Ground-state bootstrap of an anharmonic well in a magnetic field

A spinless particle of unit mass and charge moves in ℝ², with ħ = 1, in a uniform field B = 3 across the plane. H = ½(p − A)² + V, with A = ½B(−y, x) and
  V = 0.5x² + 0.5x⁴ − 2y² + 0.5y⁴ − 0.5x²y.
Bound the ground energy E₀ on both sides.

Bounds, including those on V and trial energies, are rounded outwards (lower ones down, upper ones up). Widths, growth factors and percentages come from the printed numbers, and keep two significant digits.

Expanded,
  H = 0.5p_x² + 0.5p_y² − 1.5xp_y + 1.5yp_x + 0.5x⁴ + 0.5y⁴ − 0.5x²y + 1.625x² − 0.875y².
Means are averaged over the symmetry x → −x with complex conjugation. The equations of motion are
  i[H, x] = p_x + 1.5y
  i[H, y] = p_y − 1.5x
  i[H, p_x] = 1.5p_y − 2x³ + xy − 3.25x
  i[H, p_y] = −1.5p_x − 2y³ + 0.5x² + 1.75y
and stationarity gives
  O = x: ⟨p_x⟩ + 1.5⟨y⟩ = 0
  O = p_y: −1.5⟨p_x⟩ − 2⟨y³⟩ + 0.5⟨x²⟩ + 1.75⟨y⟩ = 0
  O = xy: ⟨xp_y⟩ + ⟨yp_x⟩ − 1.5⟨x²⟩ + 1.5⟨y²⟩ = 0
  O = xp_x: ⟨p_x²⟩ + 1.5⟨xp_y⟩ + 1.5⟨yp_x⟩ − 2⟨x⁴⟩ + ⟨x²y⟩ − 3.25⟨x²⟩ = 0
  O = yp_y: ⟨p_y²⟩ − 1.5⟨xp_y⟩ − 1.5⟨yp_x⟩ − 2⟨y⁴⟩ + 0.5⟨x²y⟩ + 1.75⟨y²⟩ = 0
No operator lowers the ground energy, so ⟨O†[H, O]⟩ ≥ 0:
  O = x − iy: −⟨xp_y⟩ + ⟨yp_x⟩ + 1.5⟨x²⟩ + 1.5⟨y²⟩ + 1 ≥ 0
  O = p_x + ip_y: −1.5⟨p_x²⟩ − 1.5⟨p_y²⟩ + 2⟨x³p_y⟩ − 2⟨y³p_x⟩ + 0.5⟨x²p_x⟩ − ⟨xyp_y⟩ + 3.25⟨xp_y⟩ + 1.75⟨yp_x⟩ + 3⟨x²⟩ + 3⟨y²⟩ − 0.5⟨y⟩ + 0.75 ≥ 0
  O = p_x − ip_y: 1.5⟨p_x²⟩ + 1.5⟨p_y²⟩ − 2⟨x³p_y⟩ + 2⟨y³p_x⟩ − 0.5⟨x²p_x⟩ + ⟨xyp_y⟩ − 3.25⟨xp_y⟩ − 1.75⟨yp_x⟩ + 3⟨x²⟩ + 3⟨y²⟩ − 0.5⟨y⟩ + 0.75 ≥ 0
  O = p_x − ix: −⟨p_x²⟩ + 1.5⟨xp_y⟩ − 1.5⟨yp_x⟩ − 2⟨x⁴⟩ + ⟨x²y⟩ − 0.25⟨x²⟩ − 0.5⟨y⟩ + 2.125 ≥ 0
  O = p_y − iy: −⟨p_y²⟩ + 1.5⟨xp_y⟩ − 1.5⟨yp_x⟩ − 2⟨y⁴⟩ + 0.5⟨x²y⟩ + 4.75⟨y²⟩ − 0.375 ≥ 0
Products of x and p are Weyl-ordered.

The lowest Landau level and V ≥ −2.023, which a sum of squares proves, give E₀ ≥ −0.523. With mixed moments, H equals −0.64 + v†Gv, where the positive pivots of G's Gaussian elimination show that it is a sum of squares:
  v = (ip_y, p_x, y², x², y, ix, 1), G = [0.5, 0.4352, 0.0469, −0.2263, 0.7692, −0.75, −0.0575; 0.4352, 0.5, 0, 0, 0.75, −0.9349, 0; 0.0469, 0, 0.5, 0, 0, 0.0248, −1.065; −0.2263, 0, 0, 0.5, −0.25, −0.1219, −0.0944; 0.7692, 0.75, 0, −0.25, 1.255, −1.34, 0.0469; −0.75, −0.9349, 0.0248, −0.1219, −1.34, 1.8138, −0.0301; −0.0575, 0, −1.065, −0.0944, 0.0469, −0.0301, 2.3441], pivots ≈ 0.50, 0.12, 0.48, 0.062, 0.0043, 0.032, 0.058
So E₀ ≥ −0.64.

By themselves, squares O†O with O above weight 2 add nothing, since their leading terms can't cancel. They count in the rows that impose both ⟨O†O⟩ ≥ 0 and ⟨O†[H, O]⟩ ≥ 0. The weights are 1 for x and y and 2 for each momentum. The table has the least and greatest ⟨H⟩ that the constraints allow, for all O up to a weight, from exactly checked semidefinite duals. The width between them is relative to E₀ − min V ≈ 2.32.

constraints | free moments | lower | upper | width | seconds
squares only | 16 | −0.42 | none | — | 0.01
both, weight 2 | 13 | −0.42 | 1.09 | 0.65 | 0.03
both, weight 3 | 27 | 0.273 | 1.01 | 0.32 | 0.07
both, weight 4 | 43 | 0.300766 | 0.64 | 0.15 | 0.4
both, weight 5 | 70 | 0.30080814 | 0.56 | 0.11 | 2
both, weight 6 | 99 | 0.30080835 | 0.30093 | 5.2×10⁻⁵ | 13
both, weight 7 | 143 | 0.30080835 | 0.30080840 | 2.2×10⁻⁸ | 65

A trial state with 46 oscillator states a mode gives E₀ ≤ 0.30080836. With constraints left out at weight 5, each bound's distance from the opposite end of the best interval, [0.30080835, 0.30080836], grows by the factor in brackets:

restriction | lower | upper
momenta appear in no product | 0.16 (×6.4×10⁵) | 1.04 (×2.9)
no product of two momenta | 0.30069 (×540) | 0.63 (×1.3)
no O above weight 2 mixes variables | 0.2993 (×6900) | 0.73 (×1.7)
⟨O†[H, O]⟩ ≥ 0 only to weight 4, stationarity kept | 0.300766 (×190) | 0.64 (×1.3)
⟨O†O⟩ only to weight 4 | 0.3008022 (×28) | 0.62 (×1.2)

With ⟨H⟩ at most the trial state's energy, the constraints bound other means, beside uncertified values.

mean of | certified at weight 5 | an optimum with squares only
L = xp_y − yp_x | [2.46048, 2.46057] | 2.43
x² + y² | [2.06779, 2.06784] | 2.23
y | [1.25855, 1.25859] | 0.019
x² − y² | [−1.42904, −1.42902] | −1.81
(x² + y²)² | [5.51703, 5.51715] | 5.01

The trial states (x + iy)ᵐ exp(−(x² + y²)/4v) have energies
  m = 0: 0.25/v + 0.75v + 3v² ≤ 1.328 at v = 0.31
  m = 1: 0.5/v − 1.5 + 1.5v + 9v² ≤ 1.412 at v = 0.28
At B = 0, weight 5 and a trial state put the ground energy in [−0.27548, −0.27536], so the diamagnetic shift is in [0.576168, 0.576289]. Keeping the zero-field state adds B²⟨x² + y²⟩/8 ≈ 2.17, which is 280% above the shift's upper bound. In other fields, at weight 5:

B | E₀ | ⟨xp_y − yp_x⟩
1.5 | [−0.1024, −0.0939] | [1.077, 1.088]
4.5 | [0.83, 1.13] | [3.45, 3.94]
6 | [1.45, 1.71] | [4.87, 5.46]